Ground-state conditions that use the Hamiltonian: 6 electrons in 6 orbitals of the molecule C₂H₇NO₂ (SMILES CCOON) with its C2–O3 bond stretched to 2.10 Å

The molecule C₂H₇NO₂ (SMILES CCOON, with its heavy atoms numbered from the left), with its C2–O3 bond stretched from 1.40 to 2.10 Å. Bond lengths in Å: C1–C2 1.52; C2–H10 1.10. We keep 6 electrons in 6 localized RHF/6-31G* orbitals, and freeze the other 36. Filled in the mean field: 1 = σ(C1–C2), 2 = σ(C2–H10), 3 = σ(C2–O3). Empty: 4 = σ*(C2–O3), 5 = σ*(C1–C2), 6 = σ*(C2–H10).

H = Σ h_pq E_pq + ½ Σ (pq|rs)(E_pq E_rs − δ_qr E_ps), where E_pq = a_p†a_q + b_p†b_q, and a and b annihilate up and down electrons. Our bounds are for this finite model, defined by these rounded integrals, with h_pq = h_qp, (pq|rs) = (qp|rs) = (rs|pq) and all others zero. Repulsion integrals under 12 were replaced by their mean field. All energies are in millihartree.
h11 = −2874, h22 = −2835, h33 = −2335, h44 = −2330, h55 = −1910, h66 = −1932, h12 = −154, h13 = −52, h14 = −15, h15 = 290, h16 = −56, h23 = −55, h24 = −23, h25 = 60, h26 = −273, h34 = −248, h35 = 33, h36 = −24, h45 = 41, h46 = −31, h56 = 12
(11|11) = 709, (11|22) = 409, (11|33) = 295, (11|44) = 433, (11|55) = 631, (11|66) = 408, (22|22) = 708, (22|33) = 298, (22|44) = 435, (22|55) = 403, (22|66) = 642, (33|33) = 628, (33|44) = 480, (33|55) = 289, (33|66) = 292, (44|44) = 546, (44|55) = 423, (44|66) = 426, (55|55) = 615, (55|66) = 401, (66|66) = 636
(12|12) = 15, (14|14) = 26, (15|15) = 151, (16|16) = 18, (24|24) = 31, (25|25) = 18, (26|26) = 158, (34|34) = 153, (45|45) = 27, (46|46) = 25, (56|56) = 19
(11|12) = 15, (11|15) = −15, (11|24) = −14, (11|25) = −30, (11|26) = 94, (11|34) = 98, (11|35) = −24, (11|46) = −24, (22|12) = 20, (22|14) = −15, (22|15) = −94, (22|16) = 28, (22|34) = 102, (22|36) = 24, (22|45) = 25, (33|13) = 15, (33|14) = 22, (33|15) = −50, (33|23) = 16, (33|24) = 26, (33|26) = 50, (33|34) = −123, (33|35) = 15, (33|36) = −12, (33|45) = −26, (33|46) = 21, (44|13) = 12, (44|15) = −101, (44|23) = 12, (44|24) = 14, (44|26) = 103, (44|34) = 36, (44|56) = 13, (55|25) = −23, (55|26) = 94, (55|34) = 95, (55|35) = −22, (55|46) = −19, (66|12) = 12, (66|15) = −96, (66|16) = 20, (66|26) = −14, (66|34) = 99, (66|36) = 22, (66|45) = 18
(12|16) = 14, (12|25) = −14, (12|56) = −13, (13|14) = 13, (13|45) = −12, (14|24) = 13, (14|45) = −24, (15|26) = −41, (15|34) = −36, (16|25) = −12, (16|56) = −17, (23|24) = 15, (23|26) = 12, (24|46) = 24, (25|56) = 15, (26|34) = 36, (34|35) = −16, (34|36) = 13

We want to raise a lower bound on the energy E of the lowest singlet by using that it is an eigenstate, and not just any state. The variational 2-RDM (two-electron reduced density matrix) lower bound, or bootstrap, is a semidefinite program. Its unknowns are the one- and two-body moments (expectation values), and it minimizes ⟨H⟩ under conditions that the true state meets. The moments that it finds, the minimizer, need not be those of any state. They can be taken real, and averaged over spin rotations. They obey the sum rules ⟨N⟩ = 6, ⟨E_pq N⟩ = 6⟨E_pq⟩ and ⟨S²⟩ = 0, with ⟨b_p†a_q S₊⟩ = 0 since S₊ = Σ a_p†b_p annihilates a singlet. The usual conditions are ⟨O†O⟩ ≥ 0 for every O that removes two electrons (the P condition), adds two (Q) or moves one (G), and each splits into a singlet and a triplet block by the spin of O. We first tried the removal, attachment and spin-flip conditions below on top of P, Q and G, with thresholds just under the exact ones, but together they closed under 1% of the gap. So, to give them more to do, we start with Q alone. At each step we try further conditions, going on to larger ones, up to a limit, if none gains much. We shortlist them by their results, and from that list keep the cheapest that gains at least nine tenths as much as the best.

For orbital 1, say, α1 = a1†a1, β1 = b1†b1, α1′ = 1 − α1, n1 = E11, m1 = 2 − n1, S1 is its spin, and z1, s1 and d1 project on zero, single and double occupation. A configuration lists the number of electrons in each orbital. The upper bound comes from a trial state, here the lowest singlet eigenvector, at −10130.826. Its main configurations, with their weights rounded down, are 222000 93.7%, 220200 3.3%, 202002 0.76%, 221100 0.69%, 022020 0.64%, 121110 0.14%. Numbers are computed in floating point unless they are called proved. Proved bounds are rounded outwards. Unproved energies and gains can be off by 1 in their last digit, as we round them so that they add up. Working uses the printed numbers, an expectation value given without working uses the unrounded moments, and a 0 may be a small number rounded.

If O takes the state into sectors whose energies are all at least E + Δ, then ⟨O†[H, O]⟩ ≥ Δ⟨O†O⟩. With O a combination of single annihilators (removal) or creators (attachment), this is a matrix condition on the two-body moments, as in the extended Koopmans theorem. For spin flips, O is a combination of the a_p†b_q, and we add the same inequality for O†, which cancels the three-body terms.

We need proved thresholds Δ. The trial state proves E ≤ −10130.826, and P, Q and G prove these bounds on the neighbouring sectors, all rounded outwards.
Removing an electron gives a doublet, at least −9642.178. So removal energies are at least −9642.178 − (−10130.826) ≥ 488.
Adding an electron gives a doublet, at least −9988.322. So attachment energies are at least −9988.322 − (−10130.826) ≥ 142.
Flipping a spin gives a triplet, at least −9942.399. So spin-flip energies are at least −9942.399 − (−10130.826) ≥ 188.

Step 1. Q alone gives −11802.630, which leaves a gap of 1671.804. We show a few of the moments, rounded, in units of 10⁻³. We mostly pick ones that differ a lot from the trial state's, or that a test below depends on.
moment | meaning | trial state | minimizer
d4 | σ*(C2–O3) doubly occupied | 35 | 999
d5 | σ*(C1–C2) doubly occupied | 7 | −1939
d6 | σ*(C2–H10) doubly occupied | 8 | −1936
n4 | electrons in σ*(C2–O3) | 81 | 1999
n5n6 | electrons in σ*(C1–C2) times electrons in σ*(C2–H10) | 1 | 6783
S5·S6 | spin correlation of σ*(C1–C2) and σ*(C2–H10) | −1 | −2180
E51E62 | electrons from σ(C1–C2) to σ*(C1–C2) and from σ(C2–H10) to σ*(C2–H10) | 55 | 1489
Against the trial state, the minimizer changes the terms of H that move no electrons by −1574.94. Among the others, it saves most on moving two electrons from σ(C1–C2) and σ(C2–H10) to σ*(C1–C2) and σ*(C2–H10) (−110.37), then an electron from σ(C2–H10) to σ*(C2–H10) (−58.70), then an electron from σ(C1–C2) to σ*(C1–C2) (−53.63).
With K = n4 + n5 + n6 electrons excited, ⟨K(K − 1)⟩/⟨K⟩ would be 1 for double excitations alone. It is 1.00 in the trial state and 2.47 in the minimizer, whose excitations come in larger bunches.

The largest Δ at which each condition holds in the trial state is 532 for removal, 163 for attachment and 204 for spin flips, and in the minimizer −24, 676 and −24. That leaves out the eigenvectors of the right-hand side's matrix with eigenvalues under 0.0001.

At each step we search separately for broken removal, attachment and spin-flip inequalities, and reserve up to two numbered tests for them in this step, and up to one in each later step, even if other kinds of test promise more. To find the other numbered tests, we scan thousands of simple inequalities at the minimizer, and pick a few that it breaks, favouring short ones with a large estimated gain. For contrast, we sometimes add one that it meets.

(1) This tests the energy of flipping a spin in σ*(C1–C2), with O = a5†b5. We write out the commutator's largest terms, with the moments as plain numbers, and add the others last.
⟨[O†, [H, O]]⟩ = ⟨(152/3) S5·S6 + 96 E51n6 + 41 E51E62 + 101 E51n4 − 20 E62n5 − 94 E51m2 + 24 E41E54 + …⟩ = (152/3)(−2.1799) + 96(0.8776) + 41(1.489) + 101(−0.4847) − 20(−0.9313) − 94(0.1494) + 24(0.2429) + (−7.93) ≈ −11.62
⟨O†O + OO†⟩ = ⟨n5 − 2 d5⟩ = 2.9394
With Δ = 188, ⟨[O†, [H, O]]⟩ − Δ⟨O†O + OO†⟩ = −11.62 − 188(2.9394) ≈ −564.23, which is impossible. The trial state gives 4.47.

(2) This tests the energy of removing an electron from σ*(C2–O3), with O = b4.
⟨O†[H, O]⟩ = ⟨−546 d4 − 206.75 n4n6 − 204.75 n4n5 − 78 n4 − 103 E62n4 + 101 E51n4 + 209.75 m2n4 + …⟩ = −546(0.9988) − 206.75(−1.8743) − 204.75(−1.88) − 78(1.9988) − 103(0.5272) + 101(−0.4847) + 209.75(0.1198) + 38.05 ≈ 31.11
⟨O†O⟩ = ⟨½ n4⟩ = 0.9994
With Δ = 488, ⟨O†[H, O]⟩ − Δ⟨O†O⟩ = 31.11 − 488(0.9994) ≈ −456.6, which is impossible. The trial state gives 20.25.

(3) An orbital that is empty or doubly occupied acts as a spin ½ (Anderson's pseudospin), which adding a pair flips. W = ¼[(n5 − 1)(n6 − 1) − (E56² + E65²)] is a product of the pseudospins of σ*(C1–C2) and σ*(C2–H10). It is ¼ or −¾ if neither is singly occupied, and otherwise 0. So W ≤ ¼(1 − s6).
⟨¼(1 − s6) − W⟩ = ⟨¼ n5 + ½ d6 − ¼ n5n6 + ½ E65²⟩ = ¼(−939) + ½(−1936) − ¼(6783) + ½(0) = −2898.5, which is impossible. The trial state gives 9.5.

Erdahl's T2 condition is ⟨O†O + OO†⟩ ≥ 0 for any sum O of products of a creator followed by two annihilators. The three-body terms cancel. Three sets in braces give the orbitals for each of O's three factors. We can ask that a few orbitals have a positive reduced density matrix, with only the electron numbers and spins that the other orbitals can complete. Its higher moments are new unknowns, shared with any other condition on those orbitals.
A condition's cost is its number of Lagrange multipliers: one for an equation or inequality, and r(r + 1)/2 for each spin block with r rows, which makes 2034 for P, Q and G. Its least eigenvalue is that of its matrix at the current minimizer, in the moments' units, with a row for each distinct product of operators. Its gain is the rise in the bound when we add it and solve again. A density matrix has a row for each allowed state. Higher moments are chosen to make the least eigenvalue as large as possible, even where kept conditions share them.
To search for good orbitals for a type of condition, we estimate the gains of many choices, solve with up to three of the most promising, and list the best. Other candidates may just take the orbitals of a numbered test. In all we solve with 16 conditions, and list 12.
condition | cost | least eigenvalue | gain
(2) alone | 1 | – | 614.613
(1) alone | 1 | – | 351.311
attachment energies ≥ 142 | 21 | – | 0.000
removal energies ≥ 488 | 21 | – | 692.515
(3) for every choice of orbitals | 30 | – | 543.681
density matrix of {2,5,6} | 105 | −367 | 1337.705
triplet P | 120 | −500 | 1052.471
T2 on {5,6}†{5}{1,2,3,4,5} | 207 | −5871 | 1380.856
singlet P | 231 | −1963 | 1527.462
spin-flip energies ≥ 188 | 666 | – | 446.491
triplet G | 666 | −2963 | 1548.888
singlet G | 666 | −5926 | 1655.479
We keep singlet P, and the gap falls to 144.342.

Step 2.
moment | meaning | trial state | minimizer
m3 | holes in σ(C2–O3) | 82 | 205
n4 | electrons in σ*(C2–O3) | 81 | 244
z3 | σ(C2–O3) empty | 36 | 80
n5n6 | electrons in σ*(C1–C2) times electrons in σ*(C2–H10) | 1 | 366
E62E43 | electrons from σ(C2–H10) to σ*(C2–H10) and from σ(C2–O3) to σ*(C2–O3) | −69 | −868
⟨K(K − 1)⟩/⟨K⟩ is 3.69, against 1.00 in the trial state.

(4) This tests the energy of adding an electron to σ(C2–O3) and σ*(C2–O3), with O = 2 a3† − a4†.
⟨O†[H, O]⟩ = ⟨−1569.5 m3 + 1052.25 m3n4 − 469.5 E43² − 2758 z3 − 2213.5 E43m3 + 154 + 483 m3n5 + …⟩ = −1569.5(0.205) + 1052.25(0.2894) − 469.5(−0.5133) − 2758(0.0795) − 2213.5(−0.0795) + 154 + 483(0.3032) + (−342.5) ≈ 138.43
⟨O†O⟩ = ⟨1 + 2 m3 − ½ n4 + 2 E43⟩ = 1.6692
With Δ = 142, ⟨O†[H, O]⟩ − Δ⟨O†O⟩ = 138.43 − 142(1.6692) ≈ −98.6, which is impossible. The trial state gives 53.87. Mixing in 98.6/152.47 ≈ 65% of the trial state would repair it, so alone it can close at most that much of the gap.

(5) X = m3 + n6 − 2 n5 takes integer values, so X² ≥ X.
⟨X⟩ = ⟨m3 + n6 − 2 n5⟩ = 205 + 77 − 2(72) = 138
⟨X²⟩ = ⟨m3 + 4 n5 + n6 + 2 z3 + 8 d5 + 2 d6 − 4 m3n5 + 2 m3n6 − 4 n5n6⟩ = 205 + 4(72) + 77 + 2(80) + 8(37) + 2(41) − 4(303) + 2(226) − 4(366) = −1116
⟨½X(X − 1)⟩ = ½(−1116) − ½(138) = −627, which is impossible. The trial state gives 117.

The stability condition is ⟨[O†, [H, O]]⟩ ≥ 0 for every combination O of the E_pq, which keeps N and S and so can't lower the energy.
We solve with 16 conditions, and list 12.
condition | cost | least eigenvalue | gain
(4) alone | 1 | – | 7.654
density matrix of {5,6} | 15 | −32 | 12.493
attachment energies ≥ 142 | 21 | – | 11.484
removal energies ≥ 488 | 21 | – | 0.135
T2 on {1,5}†{6}{2,3,6} | 65 | −198 | 27.831
density matrix of {3,5,6} | 105 | −19 | 17.198
triplet P | 120 | −178 | 18.630
(5) for every choice of orbitals | 120 | – | 7.978
spin-flip energies ≥ 188 | 666 | – | 7.712
singlet G | 666 | −667 | 133.452
triplet G | 666 | −116 | 22.576
stability condition | 666 | – | 0.000
The last addition has raised the gain of attachment energies ≥ 142 from 0.000 to 11.484. We keep singlet G, and the gap falls to 10.890.

Step 3. The unit is now 10⁻⁴.
moment | meaning | trial state | minimizer
d6 | σ*(C2–H10) doubly occupied | 82 | 140
z1 | σ(C1–C2) empty | 71 | 132
m1n4 | holes in σ(C1–C2) times electrons in σ*(C2–O3) | 41 | 319
m2n4 | holes in σ(C2–H10) times electrons in σ*(C2–O3) | 47 | 348
E62² | a pair from σ(C2–H10) to σ*(C2–H10) | −1785 | −2322
⟨K(K − 1)⟩/⟨K⟩ is 1.88, against 1.00 in the trial state.

(6) The spin of σ(C1–C2) can couple to σ*(C2–H10) only while that holds one electron, and S1·S6 is −¾ in a singlet and ¼ in a triplet. So S1·S6 ≤ ¼ s6.
⟨¼ s6 − S1·S6⟩ = ¼(−70) − 30 = −47.5, which is impossible. The trial state gives 6.4.

(7) W = 2 S1·S5 + S1·S3 vanishes unless σ(C1–C2) has an unpaired electron. If only orbital 5 has one too, W ≥ −3/2, and if only 3 has, W ≥ −¾. If both have, W is ¾ in the quartet and −¾ ± ½√3 in the doublets. So, rounding down, W ≥ −(13/8) s1.
⟨(13/8) s1 + 2 S1·S5 + S1·S3⟩ = (13/8)(−25) + 2(−39) + (−7) ≈ −126, which is impossible. The trial state gives 12.5.

We solve with 15 conditions, and list 12.
condition | cost | least eigenvalue | gain
(7) alone | 1 | – | 1.118
density matrix of {1,6} | 15 | −24 | 0.987
removal energies ≥ 488 | 21 | – | 0.000
attachment energies ≥ 142 | 21 | – | 0.000
(6) for every choice of orbitals | 30 | – | 2.337
T2 on {1,5}†{6}{2,3,6} | 65 | −76 | 2.428
T2 on {1,5}†{6}{1,2,6} | 65 | −76 | 2.602
density matrix of {1,2,6} | 105 | −7.9 | 3.332
triplet P | 120 | −31 | 2.087
(7) for every choice of orbitals | 120 | – | 2.796
spin-flip energies ≥ 188 | 666 | – | 0.000
triplet G | 666 | −132 | 6.288
The last addition has cut the gain of attachment energies ≥ 142 from 11.484 to 0.000. We keep triplet G, and the gap falls to 4.602.

Step 4. The unit is now 10⁻⁵.
moment | meaning | trial state | minimizer
m2n4 | holes in σ(C2–H10) times electrons in σ*(C2–O3) | 467 | 1881
m3n6 | holes in σ(C2–O3) times electrons in σ*(C2–H10) | 487 | 1618
n4n6 | electrons in σ*(C2–O3) times electrons in σ*(C2–H10) | 391 | 1734
S1·S6 | spin correlation of σ(C1–C2) and σ*(C2–H10) | 24 | 141
E51² | a pair from σ(C1–C2) to σ*(C1–C2) | −16452 | −17583
Against the trial state, the minimizer changes the terms of H that move no electrons by +6.42. Among the others, it saves most on moving a pair from σ(C1–C2) to σ*(C1–C2) (−1.71), then a pair from σ(C2–H10) to σ*(C2–H10) (−1.54), then two electrons from σ(C1–C2) and σ(C2–H10) to σ*(C2–O3) (−1.15).
⟨K(K − 1)⟩/⟨K⟩ is 1.51, against 1.00 in the trial state.

(8) The spin of σ*(C2–H10) can couple to σ(C1–C2) only while that holds one electron. So S1·S6 ≤ ¼ s1.
⟨¼ s1 − S1·S6⟩ = ¼(295) − 141 ≈ −67, which is impossible. The trial state gives 49.

T1 is like T2, but for products of three annihilators.
(9) This tests the amplitude for moving two electrons from σ(C1–C2) and σ*(C1–C2) to σ(C2–H10) and σ*(C2–H10) with the T1 operators u = a1a3a5 and v = a2a3a6, writing (u,v) for ⟨u†v + vu†⟩.
(u,u) = ⟨α1α3α5 + α1′α3′α5′⟩ = ⟨α5 + α1′α3′ − α1′α5 − α3′α5⟩ = 1034 + 335 − 967 − 401 = 1
(v,v) = ⟨α2α3α6 + α2′α3′α6′⟩ = ⟨α6 + α2′α3′ − α2′α6 − α3′α6⟩ = 1122 + 373 − 1085 − 425 = −15, which is already impossible
(u,v) = ⟨a2†a6†a5a1⟩ = 44
For O = u − v, (O,O) = 1 + (−15) − 2(44) = −102, which is impossible. The trial state gives 6.9.

T2′ extends T2 by letting each of its two squares add its own single annihilators, on any of the same orbitals, to O. Braces limit O to some orbitals.
We solve with 31 conditions, and list 12. From a long list like this one we also drop some at random, but never the best of all.
condition | cost | least eigenvalue | gain
(9) alone | 1 | – | 0.174
density matrix of {1,6} | 15 | −35 | 0.054
attachment energies ≥ 142 | 21 | – | 0.000
removal energies ≥ 488 | 21 | – | 0.000
(8) for every choice of orbitals | 30 | – | 0.085
triplet P | 120 | −63 | 0.127
density matrices of {1,2,5}, {1,2,6} and {1,4,6} | 315 | −20 | 0.884
spin-flip energies ≥ 188 | 666 | – | 0.000
T1 on {1,2,4,5,6} | 875 | −351 | 2.244
T1 on {1,2,3,4}{1,2,3,4}{2,4,5,6} | 1411 | −450 | 2.853
T2 on {1,2,3,5}†{5,6}{1,2,3} | 1476 | −278 | 1.010
T2′ on {1,2,5}†{1,2,4}{2,4,6} | 1549 | −318 | 1.219
We keep T1 on {1,2,3,4}{1,2,3,4}{2,4,5,6}, and the gap falls to 1.749.

Step 5.
moment | meaning | trial state | minimizer
m1m2 | holes in σ(C1–C2) times holes in σ(C2–H10) | 167 | 725
m1n4 | holes in σ(C1–C2) times electrons in σ*(C2–O3) | 405 | 897
m2n5 | holes in σ(C2–H10) times electrons in σ*(C1–C2) | 181 | 583
E51² | a pair from σ(C1–C2) to σ*(C1–C2) | −16452 | −16959
E62² | a pair from σ(C2–H10) to σ*(C2–H10) | −17846 | −18329
⟨K(K − 1)⟩/⟨K⟩ is 1.16, against 1.00 in the trial state.

(10) The spin of σ(C1–C2) can't pair fully with σ(C2–H10) and σ*(C1–C2) at once. They have spin j ≤ 1, and its product with a spin ½ is at least −(j + 1)/2. So S1·(S2 + S5) ≥ −s1.
⟨s1 + S1·S2 + S1·S5⟩ = 307 + (−107) + (−175) = 25, so it holds. The trial state gives 57.

We solve with 9 conditions, and list 7.
condition | cost | least eigenvalue | gain
attachment energies ≥ 142 | 21 | – | 0.000
removal energies ≥ 488 | 21 | – | 0.000
triplet P | 120 | −6.7 | 0.019
spin-flip energies ≥ 188 | 666 | – | 0.000
density matrix of {1,2,5,6} | 860 | −4.1 | 0.682
T1 on {1,2,4,5,6} | 875 | −67 | 0.332
T2 on {1,2,5,6}†{1,2}{1,5,6} | 1200 | −63 | 0.281
We keep the density matrix of {1,2,5,6}, and the gap falls to 1.067.

How much does the threshold matter? The least removal energy, from the sectors' lowest eigenvalues, is 494.5. We impose the removal condition with several thresholds, valid or not.
Δ | bound at the start | with our other additions
388 | −11199.686 | −10131.893
488 | −11110.115 | −10131.893
537 | −11040.301 | −10131.836
582 | −10968.267 | −10105.961
632 | −10885.441 | over 100 above the trial state
From Δ = 582 on, a result lies above the trial state's −10130.826. So a threshold that is only guessed can give a false bound.

Our five additions cost 3834. Leaving out each addition in turn would lose 1.180, 15.875, 0.051, 1.258 and 0.682. For comparison, P, Q and G leave 4.475 alone, or 0.074 with all of T2′.

For the conditions that we kept, the Lagrange multipliers write H as a constant plus terms with nonnegative expectation values (a sum-of-squares certificate, too long to print). Rounding them and the trial state, checking in exact arithmetic and rounding the result outwards proves −10131.894 ≤ E ≤ −10130.826.
Evaluating the certificate in the trial state shows where the remaining gap is, rounded so as to add up: 0.110 in Q, 0.041 in singlet P, 0.441 in singlet G, 0.041 in triplet G, 0.356 in T1 on {1,2,3,4}{1,2,3,4}{2,4,5,6} and 0.078 in the density matrix of {1,2,5,6}.